Building the Kantorovich potential of four electrons on 11 sites of a face-centred cubic lattice

A finite lattice model has four electrons, at most one per site. With coordinates in units of 1/√2, the sites are A (1,0,0), B (0,0,1), C (2,0,1), D (0,2,1), E (1,0,2), F (0,1,2), G (2,1,2), H (1,2,2), J (1,1,3), K (3,1,3), L (0,2,3). The Coulomb pair energy 60/r is rounded to w = 60, 42, 35, 30, 27, 24, 23 at squared distances r² = 1, 2, 3, 4, 5, 6, 7. The mean occupations are ρ = A 0.5, B 0.15, C 0.6, D 0.25, E 0.4, F 0.15, G 0.55, H 0.6, J 0.45, K 0.2, L 0.15. A plan is a mixture of configurations (lists of occupied sites) with these means, and V is the least mean repulsion of any plan. No quantum state with these occupations has less.

The pair energies are
   B  C  D  E  F  G  H  J  K  L
A 60 60 35 42 35 35 30 27 23 23
B    42 42 60 60 35 35 35 23 30
C       30 60 35 60 35 35 35 24
D          35 60 35 60 35 23 42
E             60 60 42 60 35 35
F                42 60 60 27 60
G                   60 60 60 35
H                      60 35 60
J                         42 60
K                            27

Given any potential u on the sites, call a configuration's repulsion minus its sum of u its net energy. If c is the lowest of the 330 net energies, averaging gives V ≥ c + Σ u_i ρ_i. Start from the Hartree potential Σ_{j≠i} w_ij ρ_j, rounded: u = A 133, B 164, C 153, D 147, E 181, F 187, G 178, H 158, J 168, K 137, L 152. The lowest is BCKL, with c = 181 − 164 − 153 − 137 − 152 = −425, so V ≥ −425 + 638.6 = 213.6.

If every lowest configuration has at most k electrons in a set S, but ρ(S) > k, raising u on S by δ gains δ(ρ(S) − k), until a fuller configuration ties. Each step scans many sets for an S with a large gain. It lists the configurations that are lowest, then one that ties with them soonest and its present net energy. A site written twice counts double, and is raised by 2δ.
1. S = ACHJ has ρ = 2.15 but gets 1 from BCKL. BCDJ has 2 there, at 219 − 164 − 153 − 147 − 168 = −413, so δ = 12. Now u = (145, 164, 165, 147, 181, 187, 178, 170, 180, 137, 152), c = −437, V ≥ 227.4.
2. S = ACDEGH has ρ = 2.9 but gets at most 2 from BCDJ, BCHJ, BCKL. AEGL has 3 there, at 230 − 145 − 181 − 178 − 152 = −426, so δ = 11. Now u = (156, 164, 176, 158, 192, 187, 189, 181, 180, 137, 152), c = −459, V ≥ 237.3.
3. S = CDEFGH has ρ = 2.55 but gets 2 from AEGL, AEHK, BCDJ, BCHJ. CFHK has 3 there, at 227 − 176 − 187 − 181 − 137 = −454, so δ = 5. Now u = (156, 164, 181, 163, 197, 192, 194, 186, 180, 137, 152), c = −469, V ≥ 240.05.
4. S = AC has ρ = 1.1 but gets 1 from AEGL, AEHK, BCDJ, BCHJ, CFHK. ACFH has 2 there, at 255 − 156 − 181 − 192 − 186 = −460, so δ = 9. Now u = (165, 164, 190, 163, 197, 192, 194, 186, 180, 137, 152), c = −478, V ≥ 240.95.
5. S = GJK has ρ = 1.2 but gets at most 1 from ACFH, AEGL, AEHK, BCDJ, BCHJ, CFHK. ADGJ has 2 there, at 227 − 165 − 163 − 194 − 180 = −475, so δ = 3. Now u = (165, 164, 190, 163, 197, 192, 197, 186, 183, 140, 152), c = −481, V ≥ 241.55.
6. S = ACGH has ρ = 2.25 but gets at most 2 from ADGJ, AEGL, AEHK, BCDJ, BCHJ, CFHK. ACFH has 3 there, at 255 − 165 − 190 − 192 − 186 = −478, so δ = 3. Now u = (168, 164, 193, 163, 197, 192, 200, 189, 183, 140, 152), c = −487, V ≥ 242.3.
7. S = CEGJK has ρ = 2.2 but gets at most 2 from ACFH, ADGJ, AEGL, AEHK, AFGH, BCHJ, CFHK. CDGJ has 3 there, at 255 − 193 − 163 − 200 − 183 = −484, so δ = 3. Now u = (168, 164, 196, 163, 200, 192, 203, 189, 186, 143, 152), c = −493, V ≥ 242.9.
8. S = GH has ρ = 1.15 but gets 1 from ADGJ, AEGL, AEHK, BCHJ, CDGJ, CFHK. AEGH has 2 there, at 269 − 168 − 200 − 203 − 189 = −491, so δ = 2. Now u = (168, 164, 196, 163, 200, 192, 205, 191, 186, 143, 152), c = −495, V ≥ 243.2.
9. S = AC has ρ = 1.1 but gets 1 from ADGJ, AEGH, AEGL, AEHK, BCHJ, CDGJ, CFHK. ACFG has 2 there, at 267 − 168 − 196 − 192 − 205 = −494, so δ = 1. Now u = (169, 164, 197, 163, 200, 192, 205, 191, 186, 143, 152), c = −496, V ≥ 243.3.
10. S = ABCDDEFHL has ρ = 3.05 but gets 3 from ACFG, ACHJ, ADGJ, AEGH, AEGL, AEHK, BCHJ, CDGJ, CFHK. ADEG has 4 there, at 242 − 169 − 163 − 200 − 205 = −495, so δ = 1. Now u = (170, 165, 198, 165, 201, 193, 205, 192, 186, 143, 153), c = −499, V ≥ 243.35.

The lowest configurations can now be mixed into ρ, and such a plan attains the bound:
probability | configuration | repulsion | sum of u
0.2 | CDGJ | 30 + 60 + 35 + 35 + 35 + 60 = 255 | 754
0.15 | AEGH | 42 + 35 + 30 + 60 + 42 + 60 = 269 | 768
0.15 | AEGL | 42 + 35 + 23 + 60 + 35 + 35 = 230 | 729
0.15 | BCHJ | 42 + 35 + 35 + 35 + 35 + 60 = 242 | 741
0.15 | CFHK | 35 + 35 + 35 + 60 + 27 + 35 = 227 | 726
0.1 | ACHJ | 60 + 30 + 27 + 35 + 35 + 60 = 247 | 746
0.05 | ADEG | 35 + 42 + 35 + 35 + 35 + 60 = 242 | 741
0.05 | AEHK | 42 + 30 + 23 + 42 + 35 + 35 = 207 | 706
Hence V = 0.2·255 + 0.15·269 + 0.15·230 + 0.15·242 + 0.15·227 + 0.1·247 + 0.05·242 + 0.05·207 = 243.35, which is 76.06 below the mean field, Σ_{i<j} w_ij ρ_i ρ_j ≈ 319.41. Relative to that 76.06, the gap was 39% initially, 8.0% after step 2, 2.4% after step 5, 0.20% after step 8 and 0.066% after step 9.